A quantum Hall bilayer at total filling 1 of the n = 1 Landau level, with Yukawa repulsion

Spin-polarized electrons, half in each of two infinite planes, are confined to the n = 1 Landau level, at total filling ν = 1, with no tunnelling. Lengths are in magnetic lengths ℓ, and energies in e²/ℓ. The pair potential is v(r) = exp(−1.5r)/r, with transform v̂(k) = 2π/√(k² + 2.25). The level's form factor is F = 1 − (1/2)x, with x = k². Between the layers it is v_o = v(√(r² + d²)), for separations d = 0.2, 0.8 and 2. We bound ε, the least interaction energy per particle less the uniform mean field, in this projected model.

Bounds are rounded outwards: lower ones and their terms down, and upper ones (the trial states' energies) up. Gaps and percentages come from the printed numbers.

A particle has on average aₘ ≥ 0 partners of relative angular momentum m in its own layer, and bₘ ≥ 0 in the other. The guiding centres Rⱼ have three nonnegative structure factors s = ⟨|Σⱼσⱼ exp(ik·Rⱼ)|²⟩/N, averaged over angles. In s₊, σ = 1 and the mean density's peak is removed; in s₋, σ = ±1 by layer; and in sₓ, σ flips the layer. With [f] = ∫s f exp(−x/2) dx, x = k² and Laguerre's Lₘ(x),

aₘ = 1 − 2(−1)ᵐ + ([Lₘ]₊ + [Lₘ]₋)/2, bₘ = 1 + ([Lₘ]₊ − [Lₘ]₋)/2, [Lₘ]ₓ = (−1)ᵐ(2 − bₘ).

The last relation holds because swapping a pair's labels is, by the statistics, swapping its positions. Likewise aₘ = 0 for even m. With U_± = F²(v̂ ± v̂_o)/(8π), ε = ε₀ + ([U₊]₊ + [U₋]₋)/2, where ε₀ = −½∫(U₊ + U₋) exp(−x/2) dx = −0.200617, rounded down. Since s ≥ 0, any W ≤ U has [W] ≤ [U], and any Y ≥ 0 has [Y] ≥ 0. A certificate is a W whose moment the constraints bound from below. Interval arithmetic proves each inequality for all x > 0.

d = 0.2.
W₊ = 0.0185L₀ + 0.0185L₂ + 0.0005L₃ = 0.0375 − 0.0385x + 0.02x²/2 − 0.0005x³/6 ≤ U₊
W₋ = W₊ ≤ U₋

x | 0.5 | 1 | 2 | 2.9 | 4 | 7 | 12.5
U₊ | 0.1457 | 0.0588 | 0 | 0.0365 | 0.1607 | 0.7934 | 2.626
W₊ | 0.0207 | 0.0089 | −0.0002 | 0.0079 | 0.0382 | 0.2294 | 0.9560
U₋ | 0.0239 | 0.0105 | 0 | 0.0081 | 0.0393 | 0.2341 | 0.9619

So [W₊]₊ + [W₋]₋ = 0.146 − 0.075ν + 0.001a₃, and ε ≥ −0.200617 + 0.035500 = −0.165117.

d = 0.8.
W₊ = 0.0375L₀ + 0.0375L₂ + 0.003L₃ = 0.078 − 0.084x + 0.0465x²/2 − 0.003x³/6 ≤ U₊
W₋ = W₊ ≤ U₋

x | 0.5 | 1 | 2.5 | 4 | 7 | 10.7 | 15
U₊ | 0.1073 | 0.0429 | 0.0084 | 0.1135 | 0.5588 | 1.388 | 2.635
W₊ | 0.0418 | 0.0168 | 0.0055 | 0.0820 | 0.4578 | 1.229 | 2.362
U₋ | 0.0623 | 0.0265 | 0.0059 | 0.0865 | 0.4687 | 1.241 | 2.451

So [W₊]₊ + [W₋]₋ = 0.288 − 0.156ν + 0.006a₃, and ε ≥ −0.20062 + 0.06600 = −0.13462.

d = 2.
W₊ = 0.0415L₀ + 0.041L₂ + 0.004L₃ = 0.0865 − 0.094x + 0.053x²/2 − 0.004x³/6 ≤ U₊
W₋ = W₊ ≤ U₋

x | 0.5 | 1 | 2.3 | 3.7 | 7 | 10.3 | 10.6 | 15
U₊ | 0.08788 | 0.03561 | 0.00267 | 0.07461 | 0.5149 | 1.216 | 1.291 | 2.544
W₊ | 0.04604 | 0.01833 | 0.00237 | 0.06772 | 0.4983 | 1.201 | 1.274 | 2.389
U₋ | 0.08172 | 0.03373 | 0.00260 | 0.07349 | 0.5126 | 1.214 | 1.289 | 2.543

So [W₊]₊ + [W₋]₋ = 0.314 − 0.173ν + 0.008a₃, and ε ≥ −0.20062 + 0.07050 = −0.13012.

Upper bounds come from Hartree–Fock states. In a coherent one every electron is in the layers' even superposition, and in a staggered one each layer has its own shifted copy of the pattern.

State | d = 0.2 | d = 0.8 | d = 2
coherent uniform occupation | −0.16203 | −0.1168 | −0.1020
staggered stripes | −0.14266 (period 15.1) | −0.1146 (period 5.5) | −0.1139 (period 5)
staggered triangular Wigner crystal | −0.11236 | −0.1099 | −0.1092
staggered square Wigner crystal | −0.11189 | −0.1109 | −0.1103
staggered square crystal of 2-particle bubbles | −0.11523 | −0.1144 | −0.1140

Optimized lower bounds follow, first from the pair constraints up to a given m, and last with one group of them left out.

Constraints | d = 0.2 | d = 0.8 | d = 2 | Time
s ≥ 0 alone | −0.20062 | −0.2007 | −0.2007 | –
m ≤ 1 | −0.20062 | −0.2007 | −0.2007 | 0.08 s
m ≤ 3 | −0.16476 | −0.1337 | −0.1292 | 0.1 s
m ≤ 5 | −0.16461 | −0.1333 | −0.1289 | 0.2 s
m ≤ 7 | −0.16426 | −0.1320 | −0.1289 | 0.3 s
m ≤ 11 | −0.16421 | −0.1320 | −0.1286 | 0.4 s
m ≤ 15 | −0.16421 | −0.1319 | −0.1283 | 0.5 s
m ≤ 19 | −0.16421 | −0.1319 | −0.1283 | 0.9 s
m ≤ 19 without the statistics' zeros | −0.16421 | −0.1326 | −0.1290 | –
m ≤ 18 without aₘ ≥ 0 | −0.16421 | −0.1320 | −0.1290 | –
m ≤ 19 without bₘ ≥ 0 | −0.16421 | −0.1322 | −0.1283 | –
m ≤ 19 without sₓ ≥ 0 | −0.16440 | −0.1320 | −0.1283 | –

With gaps relative to the best trial energy:
At d = 0.2, −0.16421 ≤ ε ≤ −0.16203 (1.3%).
At d = 0.8, −0.1319 ≤ ε ≤ −0.1168 (13%).
At d = 2, −0.1283 ≤ ε ≤ −0.1140 (13%), so the coherent uniform state (Halperin's 111) isn't the ground state.

The first amplitudes at the relaxations' optima are uncertified, and 0 means under 0.0005.

m | 0 | 1 | 2 | 3 | 4 | 5 | 6 | 7
pseudopotential Vₘ in a layer | 0.147 | 0.0375 | 0.109 | 0.0239 | 0.00855 | 0.00366 | 0.00174 | 0.000887
d = 0.2, Vₘ across | 0.105 | 0.0350 | 0.0698 | 0.0219 | 0.00822 | 0.00357 | 0.00171 | 0.000874
d = 0.2, aₘ | 0 | 1.74 | 0 | 0.09 | 0 | 3.13 | 0 | 3.57
d = 0.2, bₘ | 0 | 2.26 | 0 | 3.91 | 0 | 0.87 | 0.0008 | 0.43
d = 0.8, Vₘ across | 0.0386 | 0.0192 | 0.0210 | 0.0109 | 0.00520 | 0.00255 | 0.00131 | 0.000702
d = 0.8, aₘ | 0 | 1.57 | 0 | 0 | 0 | 4.42 | 0 | 2.64
d = 0.8, bₘ | 0.29 | 2.08 | 0 | 3.34 | 0.50 | 0 | 0 | 1.00
d = 2, Vₘ across | 0.00551 | 0.00355 | 0.00273 | 0.00184 | 0.00115 | 0.000698 | 0.000422 | 0.000258
d = 2, aₘ | 0 | 1.49 | 0 | 0 | 0 | 5.08 | 0 | 1.70
d = 2, bₘ | 0.90 | 1.42 | 0 | 1.99 | 1.58 | 0 | 0 | 1.62